Raising a lower bound with T1 and T2 operators, a few at a time: one C–O σ bond and two unpaired electrons of the triplet [N]C=O with its C–O bond stretched to 1.70 Å, with one electron removed

The triplet CHNO (SMILES [N]C=O), with its C–O bond stretched from 1.22 to 1.70 Å. It lies in the xy plane. We keep 4 electrons in 4 localized ROHF/6-31G* orbitals of the triplet, and freeze the other 18. Filled in the mean field: 1 = σ(C–O). Half filled: 2 = pz(O), 3 = p(N). Empty: 4 = σ*(C–O).

Let a_p and b_p remove an up and a down electron from orbital p, and E_pq = a_p†a_q + b_p†b_q. Then H = Σ h_pq E_pq + ½ Σ (pq|rs) (E_pq E_rs − δ_qr E_ps) is defined by these rounded integrals, with h_pq = h_qp and (pq|rs) = (qp|rs) = (rs|pq). Any others are set to zero. That can drop small repulsion integrals. With that and the rounding, this H is only a model of the active space. Energies are in millihartree.
h11 = −2253, h22 = −2001, h33 = −1299, h44 = −1518, h13 = 99, h14 = 160, h34 = −195
(11|11) = 661, (11|22) = 574, (11|33) = 293, (11|44) = 588, (22|22) = 796, (22|33) = 236, (22|44) = 499, (33|33) = 611, (33|44) = 346, (44|44) = 587
(12|12) = 34, (13|13) = 32, (14|14) = 170, (23|23) = 3, (24|24) = 21, (34|34) = 52
(11|13) = −66, (11|14) = −45, (11|34) = 80, (22|13) = −91, (22|14) = −170, (22|34) = 93, (33|13) = 58, (33|14) = 28, (33|34) = −95, (44|13) = −33, (44|14) = 12, (44|34) = 55
(12|23) = −9, (12|24) = −24, (13|14) = 51, (13|34) = −32, (14|34) = −28, (23|24) = 7

Here we take one electron away, and keep the same orbitals and geometry.

E₀ is the lowest energy of this finite-basis H for 3 electrons with total spin 1/2. ⟨H⟩ is linear in the moments γ_pq = ⟨E_pq⟩ and Γ(pq|rs) = ⟨E_pq E_rs⟩ − δ_qr γ_ps, the spin-free one- and two-electron reduced density matrices (RDMs). As H is real, we can take the state to be real, with γ_pq = γ_qp and Γ(pq|rs) = Γ(rs|pq) = Γ(qp|sr). Minimizing ⟨H⟩ over all values of the moments that meet a chosen set of necessary conditions is a semidefinite program, and gives a lower bound (the variational 2-RDM method, or bootstrap).

Our operators are the excitations E_pq, the triplet excitations M_pq = √6 b_p†a_q, the singlet pairs S_pq = b_q a_p + b_p a_q, the triplet pairs T_pq = √6 a_q a_p, the hole pairs S† and T†, and c_p = √2 a_p and c†. The square roots only clear fractions. Averaging a state over all directions of its spin leaves γ and Γ unchanged, so we always do so, for trial states too. Then γ and Γ determine the averages of our operators' products, through ⟨a_p†a_q⟩ = γ_pq/2, ⟨a_p†b_r†b_s a_q⟩ = [2Γ(pq|rs) + Γ(ps|rq)]/6 and ⟨a_p†a_r†a_s a_q⟩ = [Γ(pq|rs) − Γ(ps|rq)]/6, and the same with a and b exchanged.

The N-representability conditions that we impose are:
- Sum rules, two for the number of electrons and one for the total spin: Σ γ_pp = 3, Σ_r Γ(pq|rr) = 2γ_pq and Σ Γ(pq|qp) = 0.
- The square O†O has ⟨O†O⟩ ≥ 0 for every real combination O of the operators in a chosen basis, so that their moment matrix ⟨A†B⟩ is positive semidefinite. It has a block for each type of operator, and the constant 1 counts as type E. Complete blocks give the P (S, T), Q (S†, T†) and G (E, M) conditions.

For a cubic operator O, the three-body terms cancel in the anticommutator {O†, O} = O†O + OO†, which we take as its square. So ⟨{O†, O}⟩ ≥ 0 is one more condition on the same moments (Erdahl). Cubic operators in the basis get blocks of their own, with entries ⟨{A†, B}⟩. The blocks Ec and Ma hold the products E_pq c_r (spin 1/2) and M_pq a_r (spin 3/2), and if complete they give the T2 condition. Sc and Ta hold S_pq c_r (spin 1/2) and T_pq a_r (spin 3/2), and give T1. Not all are independent, as S_pq c_r + S_qr c_p + S_rp c_q = 0. As in the T2′ condition, block Ec can also take linear operators L′ and L″, through ⟨(O + L′)†(O + L′) + (O + L″)(O + L″)†⟩ ≥ 0. We still write this as ⟨{O†, O}⟩, counting L′ and L″ among O's terms and marking them, as in c1′ and c1″.

This H is small enough to diagonalize, so we do that first. To make a trial state, we take the main kets of the exact lowest state, and optimize and round their amplitudes. This trial state, which we don't normalize, gives an upper bound. In its kets, pq creates the singlet pair a_p†b_q† + a_q†b_p†, pp creates a_p†b_p†, and a lone p creates a_p†.
ψ = 200|11 2⟩ + 37|13 2⟩ − 26|44 2⟩ + 12|12 3⟩ − 12|24 1⟩ − 12|34 2⟩ − 11|33 2⟩ + 3|14 2⟩
Its energy is U ≈ −4785.109, and its correlation energy, counted from the determinant of its most occupied natural orbitals, is 36. The orbitals hold 1.89, 1.00, 0.06 and 0.05 electrons. By the gap we mean U minus the lower bound, and by a gain or loss a rise or fall of the lower bound. We also use E₀ to judge our progress and decide when to stop.

We start with every linear and quadratic operator in the basis. The bound is then −4787.936.

At each step we look for single operators or small groups that would rule out the current minimizer, and shortlist them, mainly by cheap estimates that use ψ. We try each candidate by solving again, and keep the one that raises the bound most per operator. Those that we show or work through are picked afterwards: the winner, and a sample that favours large gains and violations. Choices are made before rounding, and ties or very near ties are broken arbitrarily. Gains, losses and computed bounds follow from the rounded gaps, so a very small gain or loss shows as zero. Moments, matrix entries, weights and other diagnostics are each rounded from unrounded values, so they can disagree in the last digits, or show as zero when small. Numbers are computed in floating point unless they are called proved. Proved bounds are rounded outwards, and the windows between them come from the printed numbers, as do percentages. By the minimizer we mean the optimal moments, taken near their analytic centre if they aren't unique.

The dual solution is a certificate: it writes ⟨H⟩ as the bound plus nonnegative terms, such as weighted squares. A term's slack is its value in ψ, so the slacks add up to the gap and show where the bound, or ψ, falls short. In a tight certificate, an operator's square can therefore have a large weight only if the operator nearly annihilates ψ. A certificate's split into squares isn't unique, so squares that we quote in different places can come from different splits. In tables, O combines the new operators, and perhaps some already in the basis, so that its square has a negative average at the minimizer.

Step 1. The gap is 2.827. We try 22 candidates, and show 10.
Slack in each block or other part of the certificate, leaving out any that rounds to zero: E 0.79, M 0.82, S 0.56, S† 0.29, T 0.37.
Terms with most slack, taking at most one from each block: the square of E12 − 0.19 E24 − 0.1 E42 − 0.09 E23 + … with weight 26 has 0.7; the square of S24 + 0.39 S23 − 0.28 S12 with weight 18 has 0.5.
The off-diagonal moments that lower the minimizer's energy most, relative to ψ, are Γ(14|14) = −0.250 (−0.239 in ψ; coefficient 170 in ⟨H⟩, counting every term with this moment), γ14 = 0.049 (0.055 in ψ; coefficient 320 in ⟨H⟩), Γ(12|24) = 0.102 (0.071 in ψ; coefficient −48 in ⟨H⟩) and Γ(33|34) = 0.0093 (0.0061 in ψ; coefficient −190 in ⟨H⟩).
add | O | ⟨{O†, O}⟩ | in ψ | gain
E21c3, E21c4, E24c3 | E21c4 + 0.6 E21c3 − 0.1 E24c3 | −0.045 | 0.014 | 0.641
E21c3, E21c4, E24c4 | E21c4 + 0.4 E21c3 − 0.1 E24c4 | −0.040 | 0.016 | 0.600
E21c4 | E21c4 | −0.019 | 0.024 | 0.287
M11a3, M11a4, M13a4, M21a2 | M11a4 + 0.8 M11a3 + 0.1 M13a4 + 0.1 M21a2 | −0.043 | 0.029 | 0.405
S12c3, S12c4 | S12c4 + 0.6 S12c3 | −0.046 | 0.017 | 0.577
S12c3, S12c4, S24c1, S24c3, S44c2 | S12c4 + 0.8 S12c3 − 0.6 S24c1 − 0.2 S24c3 + 0.1 S44c2 | −0.13 | 0.028 | 1.621
S12c3, S12c4, S24c3 | S12c4 + 0.9 S12c3 − 0.1 S24c3 | −0.076 | 0.017 | 0.776
S12c3, S12c4, S44c2 | S12c4 + 0.5 S12c3 + 0.04 S44c2 | −0.048 | 0.015 | 0.660
S12c4 | S12c4 | −0.017 | 0.024 | 0.257
S12c4, S44c2 | S12c4 + 0.05 S44c2 | −0.027 | 0.021 | 0.430
We keep S12c3, S12c4, S24c1, S24c3 and S44c2.

Step 2. The gap is 1.206. We try 22 candidates, and show 10.
Slack by part: E 0.11, M 0.27, S 0.16, S† 0.03, T 0.03, Sc 0.61.
Terms with most slack: the square of S24c1 − 0.96 S12c3 − 0.64 S12c4 + 0.23 S24c3 + … with weight 18 has 0.61; the square of M14 + 0.2 M13 + 0.16 M34 − 0.13 M41 + … with weight 93 has 0.25; the square of S23 − 0.23 S12 − 0.2 S24 with weight 40 has 0.15.
Off the diagonal, the energy is lowered most by Γ(12|24) = 0.093 (0.071 in ψ; coefficient −48 in ⟨H⟩), γ34 = 0.0405 (0.0381 in ψ; coefficient −390 in ⟨H⟩), γ14 = 0.0523 (0.0548 in ψ; coefficient 320 in ⟨H⟩) and Γ(13|13) = −0.114 (−0.101 in ψ; coefficient 32 in ⟨H⟩).
The minimizer has Γ(11|13) = 0.2870 (0.2844 in ψ; coefficient −132 in ⟨H⟩). For A = S11c4, B = S13c4 and C = S44c1,
⟨{A†, A}⟩ = 8 − 8γ11 − 4γ44 + 4Γ(11|11) + 4Γ(11|44) = 0.050
⟨{A†, B}⟩ = −4γ13 + 4Γ(11|13) + 2Γ(13|44) = 0.083, ⟨{B†, B}⟩ = 4 − 2γ11 − 2γ33 − 2γ44 + 2Γ(11|33) + Γ(11|44) + 2Γ(13|31) + Γ(33|44) = 0.194
⟨{A†, C}⟩ = 4γ14 − 4Γ(11|14) − 4Γ(14|44) = −0.073, ⟨{B†, C}⟩ = 2γ34 − 2Γ(11|34) − 2Γ(13|41) − 2Γ(34|44) = −0.001, ⟨{C†, C}⟩ = 8 − 4γ11 − 8γ44 + 4Γ(11|44) + 4Γ(44|44) = 0.23
So O = A − 0.4B + 0.3C has ⟨{O†, O}⟩ = −0.0082, against 0.00086 in ψ.
Adding S11c4, S13c4 and S44c1 gains 0.058, though none of them helps alone.
Other candidates:
add | O | ⟨{O†, O}⟩ | in ψ | gain
S11c2 | S24c1 − 0.6 S12c3 − 0.4 S12c4 + 0.2 S24c3 − 0.07 S44c2 + 0.06 S11c2 | −0.011 | 0.024 | 0.155
S11c2, S13c2 | S24c1 − 0.6 S12c3 − 0.3 S13c2 + 0.2 S24c3 + 0.1 S11c2 − 0.06 S44c2 | −0.017 | 0.020 | 0.588
S11c2, S13c2, S34c2 | S24c1 − 0.7 S12c3 − 0.4 S13c2 + 0.13 S11c2 + 0.1 S24c3 − 0.1 S34c2 | −0.018 | 0.024 | 0.624
S11c2, S23c1 | S24c1 + 0.4 S23c1 − 0.3 S12c3 + 0.2 S24c3 + 0.1 S11c2 − 0.05 S44c2 | −0.019 | 0.021 | 0.588
S11c2, S23c1, S33c2 | S24c1 + 0.9 S23c1 + 0.2 S11c2 + 0.2 S24c3 − 0.1 S33c2 | −0.027 | 0.036 | 0.645
S13c2 | S12c3 − 0.9 S24c1 + 0.6 S12c4 − 0.22 S24c3 + 0.1 S13c2 + 0.08 S44c2 | −0.0028 | 0.027 | 0.029
S23c1 | S12c3 − S24c1 + 0.7 S12c4 − 0.25 S24c3 − 0.2 S23c1 + 0.1 S44c2 | −0.0039 | 0.036 | 0.029
S23c4 | S24c1 − 0.7 S12c3 − 0.3 S12c4 + 0.24 S24c3 − 0.08 S44c2 + 0.06 S23c4 | −0.0036 | 0.028 | 0.040
S34c2 | S24c1 − 0.7 S12c3 − 0.3 S12c4 + 0.18 S24c3 − 0.08 S44c2 − 0.06 S34c2 | −0.0036 | 0.028 | 0.040
We keep S11c2 and S13c2.

Step 3. The gap is 0.618. We try 12 candidates, and show 2.
The minimizer has γ14 = 0.0524 (0.0548 in ψ; coefficient 320 in ⟨H⟩) and Γ(11|44) = 0.0075 (0.0087 in ψ). For A = S11c4, B = S34c1 and C = S44c1,
⟨{A†, A}⟩ = 8 − 8γ11 − 4γ44 + 4Γ(11|11) + 4Γ(11|44) = 0.0481
⟨{A†, B}⟩ = 2γ13 − 2Γ(11|13) − 2Γ(13|44) − 2Γ(14|43) = −0.0256, ⟨{B†, B}⟩ = 4 − 2γ11 − 2γ33 − 2γ44 + Γ(11|33) + Γ(11|44) + 2Γ(33|44) + 2Γ(34|43) = 0.084
⟨{A†, C}⟩ = 4γ14 − 4Γ(11|14) − 4Γ(14|44) = −0.0705, ⟨{B†, C}⟩ = −4γ34 + 2Γ(11|34) + 4Γ(34|44) = −0.0628, ⟨{C†, C}⟩ = 8 − 4γ11 − 8γ44 + 4Γ(11|44) + 4Γ(44|44) = 0.226
So O = A + 0.6B + 0.5C has ⟨{O†, O}⟩ = −0.0041, against 0.0038 in ψ.
Adding S11c4, S34c1 and S44c1 gains 0.025, though none of them helps alone.
Other candidates:
add | O | ⟨{O†, O}⟩ | in ψ | gain
S33c2 | (no short one found with round coefficients and a sizeable violation) | – | – | 0.057
We keep S33c2, which takes three electrons from pz(O) and p(N). The new certificate has S33c2 in the square of S12c3 + 0.83 S12c4 − 0.75 S24c1 + 0.03 S33c2 + …, with weight 25, and its cross terms with S33c2 supply −3.4 of the coefficient −18 of Γ(12|23) in ⟨H⟩.

Step 4. The gap is 0.561. We try 7 candidates, and show 2.
Slack by part: E 0.07, M 0.14, S 0.08, S† 0.05, T 0.04, Sc 0.18.
Terms with most slack: the square of S12c3 + 0.83 S12c4 − 0.75 S24c1 + 0.46 S13c2 + … with weight 25 has 0.17; the square of M14 − 0.14 M41 + 0.13 M34 + 0.08 M43 + … with weight 81 has 0.14; the square of S23 − 0.69 S24 − 0.15 S12 with weight 40 has 0.07.
The minimizer has γ14 = 0.0527 (0.0548 in ψ; coefficient 320 in ⟨H⟩) and Γ(11|44) = 0.0075 (0.0087 in ψ). For A = S11c4, B = S34c1 and C = S44c1,
⟨{A†, A}⟩ = 8 − 8γ11 − 4γ44 + 4Γ(11|11) + 4Γ(11|44) = 0.0465
⟨{A†, B}⟩ = 2γ13 − 2Γ(11|13) − 2Γ(13|44) − 2Γ(14|43) = −0.0261, ⟨{B†, B}⟩ = 4 − 2γ11 − 2γ33 − 2γ44 + Γ(11|33) + Γ(11|44) + 2Γ(33|44) + 2Γ(34|43) = 0.083
⟨{A†, C}⟩ = 4γ14 − 4Γ(11|14) − 4Γ(14|44) = −0.0689, ⟨{B†, C}⟩ = −4γ34 + 2Γ(11|34) + 4Γ(34|44) = −0.0620, ⟨{C†, C}⟩ = 8 − 4γ11 − 8γ44 + 4Γ(11|44) + 4Γ(44|44) = 0.226
So O = A + 0.6B + 0.5C has ⟨{O†, O}⟩ = −0.0045, against 0.0038 in ψ.
Adding S11c4, S34c1 and S44c1 gains 0.037, though none of them helps alone.
Other candidates:
add | O | ⟨{O†, O}⟩ | in ψ | gain
S11c4, S13c4, S44c1 | S11c4 − 0.4 S13c4 + 0.3 S44c1 | −0.0071 | 0.00086 | 0.094
We keep S11c4, S13c4 and S44c1.

Step 5. The gap is 0.467. We try 11 candidates, and show 5.
The minimizer has γ14 = 0.0529 (0.0548 in ψ; coefficient 320 in ⟨H⟩). For A = S11c4, B = S13c4, C = S44c1 and D = S14c3,
⟨{A†, A}⟩ = 8 − 8γ11 − 4γ44 + 4Γ(11|11) + 4Γ(11|44) = 0.05160
⟨{A†, B}⟩ = −4γ13 + 4Γ(11|13) + 2Γ(13|44) = 0.07664, ⟨{B†, B}⟩ = 4 − 2γ11 − 2γ33 − 2γ44 + 2Γ(11|33) + Γ(11|44) + 2Γ(13|31) + Γ(33|44) = 0.1916
⟨{A†, C}⟩ = 4γ14 − 4Γ(11|14) − 4Γ(14|44) = −0.06936, ⟨{B†, C}⟩ = 2γ34 − 2Γ(11|34) − 2Γ(13|41) − 2Γ(34|44) = −0.00134, ⟨{C†, C}⟩ = 8 − 4γ11 − 8γ44 + 4Γ(11|44) + 4Γ(44|44) = 0.2262
⟨{A†, D}⟩ = 2γ13 − 2Γ(11|13) + 2Γ(14|43) = −0.05281, ⟨{B†, D}⟩ = −2 + γ11 + γ33 + γ44 − Γ(11|33) − Γ(11|44) − Γ(13|31) − Γ(14|41) + Γ(34|43) = −0.0892, ⟨{C†, D}⟩ = 2γ34 + 2Γ(13|41) − 2Γ(34|44) = 0.0635, ⟨{D†, D}⟩ = 4 − 2γ11 − 2γ33 − 2γ44 + Γ(11|33) + 2Γ(11|44) + 2Γ(14|41) + Γ(33|44) = 0.071
So O = A − 0.47B + 0.35C − 0.15D has ⟨{O†, O}⟩ = −0.00032, against 0.00069 in ψ.
Adding S14c3 gains 0.008.
Other candidates:
add | O | ⟨{O†, O}⟩ | in ψ | gain
S11c3 | S11c4 − 0.3 S13c4 + 0.2 S11c3 + 0.15 S44c1 | −0.00067 | 0.00021 | 0.015
S23c4 | (no short one found with round coefficients and a sizeable violation) | – | – | 0.040
S33c1 | S11c4 − 0.38 S13c4 + 0.31 S44c1 − 0.04 S33c1 | −0.00019 | 0.00064 | 0.005
S34c1 | S11c4 + 0.35 S44c1 − 0.3 S13c4 + 0.2 S34c1 | −0.00027 | 0.00087 | 0.008
We keep S23c4, which takes three electrons from pz(O), p(N) and σ*(C–O). The new certificate has S23c4 in the square of S12c3 + 0.8 S12c4 − 0.74 S24c1 − 0.03 S23c4 + …, with weight 26, and its cross terms with S23c4 supply −3.3 of the coefficient −18 of Γ(12|23) in ⟨H⟩.

Step 6. The gap is 0.427. We try 11 candidates, and show 6.
The minimizer has Γ(11|13) = 0.2872 (0.2844 in ψ; coefficient −132 in ⟨H⟩) and Γ(11|44) = 0.0079 (0.0087 in ψ). For A = S11c4, B = S13c4, C = S11c3 and D = S44c1,
⟨{A†, A}⟩ = 8 − 8γ11 − 4γ44 + 4Γ(11|11) + 4Γ(11|44) = 0.05154
⟨{A†, B}⟩ = −4γ13 + 4Γ(11|13) + 2Γ(13|44) = 0.07692, ⟨{B†, B}⟩ = 4 − 2γ11 − 2γ33 − 2γ44 + 2Γ(11|33) + Γ(11|44) + 2Γ(13|31) + Γ(33|44) = 0.1942
⟨{A†, C}⟩ = −4γ34 + 4Γ(11|34) = −0.0836, ⟨{B†, C}⟩ = 2γ14 − 2Γ(11|14) + 2Γ(13|34) = −0.0892, ⟨{C†, C}⟩ = 8 − 8γ11 − 4γ33 + 4Γ(11|11) + 4Γ(11|33) = 0.152
⟨{A†, D}⟩ = 4γ14 − 4Γ(11|14) − 4Γ(14|44) = −0.0698, ⟨{B†, D}⟩ = 2γ34 − 2Γ(11|34) − 2Γ(13|41) − 2Γ(34|44) = −0.0024, ⟨{C†, D}⟩ = −4Γ(14|34) = 0.1492, ⟨{D†, D}⟩ = 8 − 4γ11 − 8γ44 + 4Γ(11|44) + 4Γ(44|44) = 0.225
So O = A − 0.3B + 0.2C + 0.16D has ⟨{O†, O}⟩ = −0.00059, against 0.00014 in ψ.
Adding S11c3 gains 0.011.
Other candidates:
add | O | ⟨{O†, O}⟩ | in ψ | gain
S11c3, S22c1, S22c4 | S11c4 + 0.7 S22c4 + 0.4 S11c3 − 0.3 S22c1 − 0.2 S13c4 | −0.0034 | 0.00055 | 0.033
S22c4 | S11c4 + 0.6 S22c4 − 0.4 S13c4 + 0.3 S44c1 | −0.0026 | 0.00086 | 0.012
S33c1 | S11c4 − 0.37 S13c4 + 0.32 S44c1 − 0.05 S33c1 | −0.00022 | 0.00060 | 0.005
S33c4 | S11c4 − 0.57 S13c4 + 0.3 S44c1 − 0.03 S33c4 | −0.00074 | 0.00014 | 0.014
S34c1 | S11c4 + 0.35 S44c1 − 0.3 S13c4 + 0.17 S34c1 | −0.00036 | 0.00062 | 0.008
We keep S33c4, which takes three electrons from p(N) and σ*(C–O). The new certificate has S33c4 in the square of S11c4 − 0.54 S13c4 + 0.31 S44c1 − 0.03 S33c4, with weight 24.

Step 7. The gap is 0.413. We try 10 candidates, and show 5.
Slack by part: E 0.037, M 0.138, S 0.081, S† 0.010, T 0.001, Sc 0.146.
Terms with most slack: the square of S12c3 + 0.8 S12c4 − 0.73 S24c1 + 0.46 S13c2 + … with weight 26 has 0.14; the square of M14 − 0.13 M41 + 0.13 M34 − 0.1 M13 + … with weight 97 has 0.14.
Gains from some candidates: S11c3 → 0.002; S14c3 → 0.001; S22c4 → 0.008; S22c4 and S44c3 → 0.021; S44c3 → 0.007.
A larger group can help where its members can't. So when progress is slow, we may also add many of a block's operators at once, and repeatedly drop those that the certificate needs least. Of the groups along the way that are small enough for one step (never over 14) and keep over 15% of the gain that the pruning starts with, we take the one that gains most per operator. Blocks that are hardly violated or lack fewer than four operators are left out. A dash means that the operators added gain too little to be worth pruning, or that pruning left no such group. In block Ec the pruning starts from only 64 of the missing operators.
block | lowest eigenvalue if complete | missing operators | gain from all | group left by pruning | its gain | per operator
Ec | −0.0029 | 72 | 0.343 | E11c1, E14c4, E21c2, E24c2, E31c1, E31c4, E33c4, E41c1, c1′, c4′ | 0.102 | 0.010
Ma | −0.0036 | 24 | 0.150 | M11a2, M12a3, M31a2, M32a4, M42a3, M42a4 | 0.132 | 0.022
Sc | −0.0022 | 11 | 0.028 | S22c4, S44c3 | 0.021 | 0.011
We keep M11a2, M12a3, M31a2, M32a4, M42a3 and M42a4.

Step 8. The gap is 0.281. We try 11 candidates, and show 6.
Slack by part: E 0.031, M 0.074, S 0.003, S† 0.041, T 0.002, Ma 0.002, Sc 0.128.
Terms with most slack: the square of S12c3 + S12c4 − 0.55 S24c1 + 0.31 S13c2 + … with weight 22 has 0.12; the square of M14 − 0.39 M13 + 0.21 M43 − 0.2 M44 + … with weight 76 has 0.07; the square of S11† + 0.27 S13† + 0.15 S34† + 0.13 S44† + … with weight 49 has 0.041.
The minimizer has γ14 = 0.0520 (0.0548 in ψ; coefficient 320 in ⟨H⟩) and Γ(11|13) = 0.2864 (0.2844 in ψ; coefficient −132 in ⟨H⟩). For A = S11c4, B = S13c4, C = S44c1 and D = S33c1,
⟨{A†, A}⟩ = 8 − 8γ11 − 4γ44 + 4Γ(11|11) + 4Γ(11|44) = 0.05113
⟨{A†, B}⟩ = −4γ13 + 4Γ(11|13) + 2Γ(13|44) = 0.07561, ⟨{B†, B}⟩ = 4 − 2γ11 − 2γ33 − 2γ44 + 2Γ(11|33) + Γ(11|44) + 2Γ(13|31) + Γ(33|44) = 0.19636
⟨{A†, C}⟩ = 4γ14 − 4Γ(11|14) − 4Γ(14|44) = −0.07111, ⟨{B†, C}⟩ = 2γ34 − 2Γ(11|34) − 2Γ(13|41) − 2Γ(34|44) = −0.00273, ⟨{C†, C}⟩ = 8 − 4γ11 − 8γ44 + 4Γ(11|44) + 4Γ(44|44) = 0.2248
⟨{A†, D}⟩ = −4Γ(13|43) = 0.0189, ⟨{B†, D}⟩ = 2γ34 + 2Γ(13|41) − 2Γ(33|34) = 0.0788, ⟨{C†, D}⟩ = 4Γ(34|34) = 0.0551, ⟨{D†, D}⟩ = 8 − 4γ11 − 8γ33 + 4Γ(11|33) + 4Γ(33|33) = 0.155
So O = A − 0.36B + 0.33C − 0.06D has ⟨{O†, O}⟩ = −0.00015, against 0.00061 in ψ.
Adding S33c1 gains 0.003.
Other candidates:
add | O | ⟨{O†, O}⟩ | in ψ | gain
E32c2, E42c2 | E42c2 − 0.3 E32c2 | −0.00015 | 0 | 0.001
M32a3 | M42a4 + 0.8 M32a3 − 0.6 M11a2 + 0.3 M32a4 + 0.3 M42a3 | −0.0021 | 0.0011 | 0.014
S14c3 | S11c4 − 0.47 S13c4 + 0.33 S44c1 − 0.08 S14c3 − 0.01 S33c4 | −0.000040 | 0.00027 | 0.001
S22c4 | S11c4 − 0.47 S13c4 + 0.3 S44c1 + 0.2 S22c4 − 0.015 S33c4 | −0.00023 | 0.00023 | 0.002
S44c3 | S11c4 + 0.06 S33c4 − 0.06 S44c3 | −0.00088 | 0.00050 | 0.027
We keep S44c3, which takes three electrons from p(N) and σ*(C–O). To see why S11c4 and S44c3 go together, note that (S11c4)†|34 2⟩ = −(S44c3)†|11 2⟩. These kets have amplitudes −12 and 200 in ψ, so they cancel in the adjoint of S11c4 − 0.06 S44c3. Its square averages to 0.023 in ψ, against 0.049 for S11c4 alone. The new certificate has S44c3 in the square of S11c4 + 0.1 S44c1 + 0.05 S33c4 − 0.04 S44c3 + …, with weight 35.

Step 9. The gap is 0.254. We try 7 candidates, and show 2.
add | O | ⟨{O†, O}⟩ | in ψ | gain
S11c3 | S11c4 − 0.4 S11c3 + 0.3 S13c4 + 0.13 S33c4 − 0.115 S44c3 | −0.00046 | 0.00077 | 0.006
S22c4 | S11c4 + 0.4 S22c4 + 0.06 S33c4 − 0.06 S44c3 | −0.00070 | 0.00050 | 0.012
We keep S22c4, which takes three electrons from pz(O) and σ*(C–O). The new certificate has S22c4 in the square of S11c4 + 0.07 S22c4 + 0.07 S33c4 + 0.06 S13c4 + …, with weight 43, and its cross terms with S22c4 supply 25 of the coefficient 34 of Γ(12|12) in ⟨H⟩.

Step 10. The gap is 0.242. We try 10 candidates, and show 3.
add | O | ⟨{O†, O}⟩ | in ψ | gain
S11c3 | S11c4 − 0.5 S11c3 + 0.34 S13c4 + 0.14 S33c4 − 0.13 S44c3 | −0.00070 | 0.00076 | 0.006
S11c3, S14c3, S33c1 | S11c4 − 0.78 S11c3 − 0.48 S14c3 + 0.28 S33c1 − 0.18 S44c3 + 0.15 S33c4 | −0.0013 | 0.00014 | 0.009
S11c3, S33c1 | S11c4 − 0.57 S11c3 − 0.13 S44c3 + 0.12 S33c1 + 0.098 S33c4 | −0.00059 | 0.00051 | 0.009
We keep S11c3, which takes three electrons from σ(C–O) and p(N). Since S11c3 takes an electron from the nearly empty p(N), and its adjoint puts an electron into the nearly full σ(C–O), both nearly annihilate ψ, and its square averages to only 0.15 there. The new certificate has S11c3 in the square of S11c4 − 0.17 S11c3 + 0.09 S44c1 + 0.08 S22c4 + …, with weight 42.

Step 11. The gap is 0.236. We try 8 candidates, and show 5.
Gains from some candidates: M32a3 → 0.001; M41a2 → 0.001; S14c3 and S33c1 → 0.003; S33c1 → 0.003; S34c1 → 0.001.
We again add many operators at once and prune them. In block Ec the pruning starts from only 64 of the missing operators.
block | lowest eigenvalue if complete | missing operators | gain from all | group left by pruning | its gain | per operator
Ec | −0.0015 | 72 | 0.166 | E13c3, E14c3, E21c2, E22c4, E24c2, E31c1, E33c1, E41c1, E44c3, E44c4, c1′, c4′, c4″ | 0.049 | 0.0038
Ma | −0.00037 | 18 | 0.006 | – | – | –
Sc | −0.00023 | 8 | 0.003 | – | – | –
We keep E13c3, E14c3, E21c2, E22c4, E24c2, E31c1, E33c1, E41c1, E44c3, E44c4, c1′, c4′ and c4″.

With 35 operators added, the bound is −4785.296 and the gap is 0.187. We stop here, because little is left to gain in this way.

Gains from completing one block: Ec → 0.117; Ma → 0.005; Sc → 0.014; Ta → 0.000.
Completing every cubic block would leave a gap of 0.070.

To see which of the first 10 choices still matter, we take each out of the final basis in turn:
operators | gain when added | loss if removed now
S12c3, S12c4, S24c1, S24c3, S44c2 | 1.621 | 0.816
S11c2, S13c2 | 0.588 | 0.132
S33c2 | 0.057 | 0.000
S11c4, S13c4, S44c1 | 0.094 | 0.045
S23c4 | 0.040 | 0.005
S33c4 | 0.014 | 0.020
M11a2, M12a3, M31a2, M32a4, M42a3, M42a4 | 0.132 | 0.057
S44c3 | 0.027 | 0.023
S22c4 | 0.012 | 0.013
S11c3 | 0.006 | 0.023

The sum-of-squares certificate for the conditions that we chose, rounded to rational numbers and verified in exact arithmetic, proves E₀ ≥ −4785.296. These are some of its main squares:
weight | operator | slack
230 | E14 + 0.6 E44 + 0.59 E33 − 1.1 + … | 0.023
128 | c4′ − 0.19 c4″ + 0.17 E22c4 + 0.14 E41c1 + … | 0.021
30 | S11c4 − 0.4 S11c3 + 0.11 S22c4 − 0.1 S44c3 + … | 0.015
29 | M11a2 − 0.48 M42a3 − 0.47 M32a4 − 0.33 M42a4 + … | 0.002
20 | S13c4 − 0.4 S44c1 − 0.25 S11c3 + 0.17 S33c4 + … | 0.006
19 | S12c4 + 0.94 S12c3 − 0.5 S24c1 + 0.24 S13c2 + … | 0.105
Note that (S11c3)†|44 2⟩ = (S44c3)†|11 2⟩. These kets have amplitudes −26 and 200 in ψ, so they cancel in the adjoint of S11c3 + 0.13 S44c3. Its square averages to 0.030 in ψ, against 0.15 for S11c3 alone.
Note that (S13c4)†|13 2⟩ = −(S33c4)†|11 2⟩ and (S13c4)†|12 3⟩ = 0.5 (S33c4)†|11 2⟩. In ψ, |13 2⟩, |12 3⟩ and |11 2⟩ have amplitudes 37, 12 and 200, so they cancel in the adjoint of S13c4 + 0.15 S33c4. Its square averages to 0.019 in ψ, against 0.19 for S13c4 alone.
Since S12c4 takes an electron from the nearly empty σ*(C–O), and its adjoint puts an electron into the nearly full σ(C–O), both nearly annihilate ψ, and its square averages to only 0.024 there.

With the trial state, we have proved −4785.296 ≤ E₀ ≤ −4785.108, a window of 0.188, or 0.52% of ψ's correlation energy. Our earlier diagonalization gave E₀ ≈ −4785.179, so the lower bound is off by 0.117 and the upper by 0.071.